Lattice gas on the square-kagome lattice, with V₁, V₂, V₃ and ε_B

The infinite square-kagome lattice has sites (−1,−1), (1,−1), (−1,1), (1,1) of type A and (3,0), (0,3) of type B, repeated with periods (6,0) and (0,6), with metric R² = x² + y². Each site has an occupation n = 0 or 1, and H = Σ V nᵢnⱼ, counting each pair once, with couplings labelled by symmetry class. A particle also costs ε_B on type B.

class | R² | example | pairs per site
1 | 4 | (−1,1) to (1,1), A–A | 2/3
2 | 5 | (1,1) to (3,0), A–B | 4/3
3 | 8 | (−1,−1) to (1,1), A–A | 1/3

Bound the least energy per site E₀ at each density θ from 0 to 1, for (V₁, V₂, V₃, ε_B) = (4, 3, 1, 0), (5, 3, 3, 5), (8, 7, 1, 5) and (10, 5, 10, 4).

With spatial averages θ = ⟨n⟩ and P = ⟨nᵢnⱼ⟩, the energy per site is E = (2/3)V₁P₁ + (4/3)V₂P₂ + (1/3)V₃P₃ + (1/3)ε_B θ_B. An inequality that holds in every state of a small cluster can be averaged over all the cluster's symmetry images. That makes it a linear constraint on these moments in any configuration, periodic or not. Below, a, b, c, … are the values on a cluster's sites, in order, and brackets give the classes of their pairs. Coexisting domains of two structures attain the chord between their points (θ, E). Kanamori's method proves a chord to be E₀ by writing E minus the chord as a sum of nonnegative terms. Overall θ = (2θ_A + θ_B)/3.

For (4, 3, 1, 0), E = (8/3)P₁ + 4P₂ + (1/3)P₃. A search of periodic cells suggests these structures, with moments (θ_A, θ_B, P₁, P₂, P₃):
I: the empty lattice; (0, 0, 0, 0, 0); θ = 0, E = 0
II: vacancies on type A and particles on type B; (0, 1, 0, 0, 0); θ = 1/3, E = 0
III: particles only where x + y ≡ 3, 4 mod 6 (6-site cell); (1/4, 1, 0, 1/4, 0); θ = 1/2, E = 1
IV: vacancies only where x − y ≡ 1, 2 mod 3 (6-site cell); (1/2, 1, 0, 1/2, 1/2); θ = 2/3, E = 13/6
V: vacancies only where x − y ≡ 2 mod 3 (6-site cell); (3/4, 1, 1/2, 3/4, 1/2); θ = 5/6, E = 9/2
VI: the full lattice; (1, 1, 1, 1, 1); θ = 1, E = 7

Chord I–II is exact, as E = (8/3)P₁ + 4P₂ + (1/3)P₃ ≥ 0.
On the triangle a (1,−1), b (3,0), c (1,1) [types ABA; ac in class 1; ab, bc in 2], the integer N = a+b+c has ⟨N⟩ = 2θ_A + θ_B and ⟨N²⟩ = 2θ_A + θ_B + 2P₁ + 4P₂, so (N−1)(N−2) ≥ 0 gives L₁ = 1 − 2θ_A − θ_B + P₁ + 2P₂ ≥ 0.
Chord II–III is exact, as E − (6θ − 2) = 2L₁ + (2/3)P₁ + (1/3)P₃ ≥ 0.
On the square a (−1,−1), b (1,−1), c (−1,1), d (1,1) [types AAAA; ab, ac, bd, cd in 1; ad, bc in 3], N = a+b+c+d has ⟨N⟩ = 4θ_A and ⟨N²⟩ = 4θ_A + 8P₁ + 4P₃, so (N−1)(N−2) ≥ 0 gives L₂ = 1 − 4θ_A + 4P₁ + 2P₃ ≥ 0.
Chord III–IV is exact, as E − (7θ − 5/2) = 2L₁ + (1/6)L₂ + (1/3)(1 − θ_B) ≥ 0.
On (−1,1), (1,1) [types AA; in class 1], L₃ = ⟨(1−a)(1−b)⟩ = 1 − 2θ_A + P₁ ≥ 0.
On (3,0), (1,1) [types BA; in class 2], L₄ = ⟨(1−a)(1−b)⟩ = 1 − θ_A − θ_B + P₂ ≥ 0.
On the sites of L₂, N = a+b+c+d has ⟨N⟩ = 4θ_A and ⟨N²⟩ = 4θ_A + 8P₁ + 4P₃, so (N−2)(N−3) ≥ 0 gives L₅ = 3 − 8θ_A + 4P₁ + 2P₃ ≥ 0.
Chord IV–V is exact, as E − (14θ − 43/6) = 2L₃ + 4L₄ + (1/6)L₅ + (2/3)(1 − θ_B) ≥ 0.
On (−1,−1), (1,1) [types AA; in class 3], L₆ = ⟨(1−a)(1−b)⟩ = 1 − 2θ_A + P₃ ≥ 0.
Chord V–VI is exact, as E − (15θ − 8) = (8/3)L₃ + 4L₄ + (1/3)L₆ + (1 − θ_B) ≥ 0.

So at chemical potential μ the ground state has θ = 1/3 for 0 < μ < 6, θ = 1/2 for 6 < μ < 7, θ = 2/3 for 7 < μ < 14 and θ = 5/6 for 14 < μ < 15. A linear program at fixed θ also bounds E₀, starting from the range that the one-site moments leave each term alone (Fréchet's inequalities). The table gives its bound at the θ of II, III, IV and V as larger clusters are admitted, and the worst gap there, relative to the 17/18 by which IV beats a random arrangement with the same θ, which has E = 28/9.

θ | 1/3 | 1/2 | 2/3 | 5/6 | gap
each term alone (Fréchet) | 0 | 0 | 2 | 9/2 | 106%
plus L on ≤ 3 sites | 0 | 1 | 2 | 9/2 | 18%
plus L on ≤ 4 sites | 0 | 1 | 13/6 | 9/2 | 0

For (5, 3, 3, 5), E = (5/3)θ_B + (10/3)P₁ + 4P₂ + P₃. The candidates are:
I: θ = 0, E = 0
VII: particles only where x + y ≡ 1 mod 3 (6-site cell); (1/4, 0, 0, 0, 0); θ = 1/6, E = 0
VIII: particles only where x − y ≡ 1, 2 mod 3 (6-site cell); (1/2, 0, 0, 0, 1/2); θ = 1/3, E = 1/2
IX: particles only at (1,−1), (−3,0), (1,1), (5,1), (−1,5), with periods (6,6), (6,−6) (12-site cell); (1/2, 1/4, 1/4, 0, 0); θ = 5/12, E = 5/4
X: vacancies only where x − y ≡ 2, 4, 9 mod 12 (12-site cell); (3/4, 1/2, 1/2, 1/4, 1/2); θ = 2/3, E = 4
V: θ = 5/6, E = 41/6
VI: θ = 1, E = 10

Chord I–VII is exact, as E = (5/3)θ_B + (10/3)P₁ + 4P₂ + P₃ ≥ 0.
Chord VII–VIII is exact, as E − (3θ − 1/2) = (1/2)L₂ + (2/3)θ_B + (4/3)P₁ + 4P₂ ≥ 0.
Chord VIII–IX is exact, as E − (9θ − 5/2) = (4/3)L₁ + (1/6)L₂ + (1/3)L₅ + (4/3)P₂ ≥ 0.
Chord IX–X is exact, as E − (11θ − 10/3) = 2L₁ + (1/3)L₅ + (1/3)L₆ ≥ 0.
Chord X–V is exact, as E − (17θ − 22/3) = 2L₃ + 4L₄ + (1/3)L₅ + (1/3)L₆ ≥ 0.
Chord V–VI is exact, as E − (19θ − 9) = (10/3)L₃ + 4L₄ + L₆ + (2/3)(1 − θ_B) ≥ 0.
So θ = 1/6 for 0 < μ < 3, θ = 1/3 for 3 < μ < 9, θ = 5/12 for 9 < μ < 11, θ = 2/3 for 11 < μ < 17 and θ = 5/6 for 17 < μ < 19. At θ = 1/3 the linear program's bound, with Fréchet's inequalities always kept, drops from 1/2 to 5/12 without L₂. No other single L matters there.

For (8, 7, 1, 5), E = (5/3)θ_B + (16/3)P₁ + (28/3)P₂ + (1/3)P₃. The candidates are:
I: θ = 0, E = 0
VII: θ = 1/6, E = 0
VIII: θ = 1/3, E = 1/6
XI: particles only where x − y ≡ 0, 4 mod 6 (6-site cell); (3/4, 0, 1/2, 0, 1/2); θ = 1/2, E = 17/6
XII: particles on type A and vacancies on type B; (1, 0, 1, 0, 1); θ = 2/3, E = 17/3
VI: θ = 1, E = 50/3

Chord I–VII is exact, as E = (5/3)θ_B + (16/3)P₁ + (28/3)P₂ + (1/3)P₃ ≥ 0.
Chord VII–VIII is exact, as E − (θ − 1/6) = (1/6)L₂ + (4/3)θ_B + (14/3)P₁ + (28/3)P₂ ≥ 0.
Chord VIII–XI is exact, as E − (16θ − 31/6) = (14/3)L₁ + (1/6)L₅ + θ_B ≥ 0.
Chord XI–XII is exact, as E − (17θ − 17/3) = (14/3)L₁ + (2/3)L₃ + (1/3)L₆ + (2/3)θ_B ≥ 0.
Chord XII–VI is exact, as E − (33θ − 49/3) = (16/3)L₃ + (28/3)L₄ + (1/3)L₆ + (4/3)(1 − θ_A) ≥ 0.
So θ = 1/6 for 0 < μ < 1, θ = 1/3 for 1 < μ < 16, θ = 1/2 for 16 < μ < 17 and θ = 2/3 for 17 < μ < 33.

For (10, 5, 10, 4), E = (4/3)θ_B + (20/3)P₁ + (20/3)P₂ + (10/3)P₃. The candidates are:
I: θ = 0, E = 0
VII: θ = 1/6, E = 0
XIII: particles only where x − y ≡ 2, 4, 9 mod 12 (12-site cell); (1/4, 1/2, 0, 0, 0); θ = 1/3, E = 2/3
III: θ = 1/2, E = 3
XIV: vacancies only at (0,−3), (−1,1), (1,1), (−1,5), (1,5), with periods (6,6), (6,−6) (12-site cell); (1/2, 3/4, 1/4, 1/4, 0); θ = 7/12, E = 13/3
IV: θ = 2/3, E = 19/3
V: θ = 5/6, E = 34/3
VI: θ = 1, E = 18

Chord I–VII is exact, as E = (4/3)θ_B + (20/3)P₁ + (20/3)P₂ + (10/3)P₃ ≥ 0.
Chord VII–XIII is exact, as E − (4θ − 2/3) = (2/3)L₂ + 4P₁ + (20/3)P₂ + 2P₃ ≥ 0.
Chord XIII–III is exact, as E − (14θ − 4) = (10/3)L₁ + (2/3)L₂ + (2/3)P₁ + 2P₃ ≥ 0.
Chord III–XIV is exact, as E − (16θ − 5) = (8/3)L₁ + L₂ + (4/3)L₄ + (4/3)P₃ ≥ 0.
Chord XIV–IV is exact, as E − (24θ − 29/3) = L₂ + (20/3)L₄ + (2/3)L₅ ≥ 0.
Chord IV–V is exact, as E − (30θ − 41/3) = (20/3)L₄ + (5/3)L₅ + 2(1 − θ_B) ≥ 0.
Chord V–VI is exact, as E − (40θ − 22) = (20/3)L₃ + (20/3)L₄ + (10/3)L₆ + (16/3)(1 − θ_B) ≥ 0.
So θ = 1/6 for 0 < μ < 4, θ = 1/3 for 4 < μ < 14, θ = 1/2 for 14 < μ < 16, θ = 7/12 for 16 < μ < 24, θ = 2/3 for 24 < μ < 30 and θ = 5/6 for 30 < μ < 40. At θ = 7/12 the linear program's bound drops from 13/3 to 23/6 without L₂. No other single L matters there.

The searches whose results were kept took 0.4 s.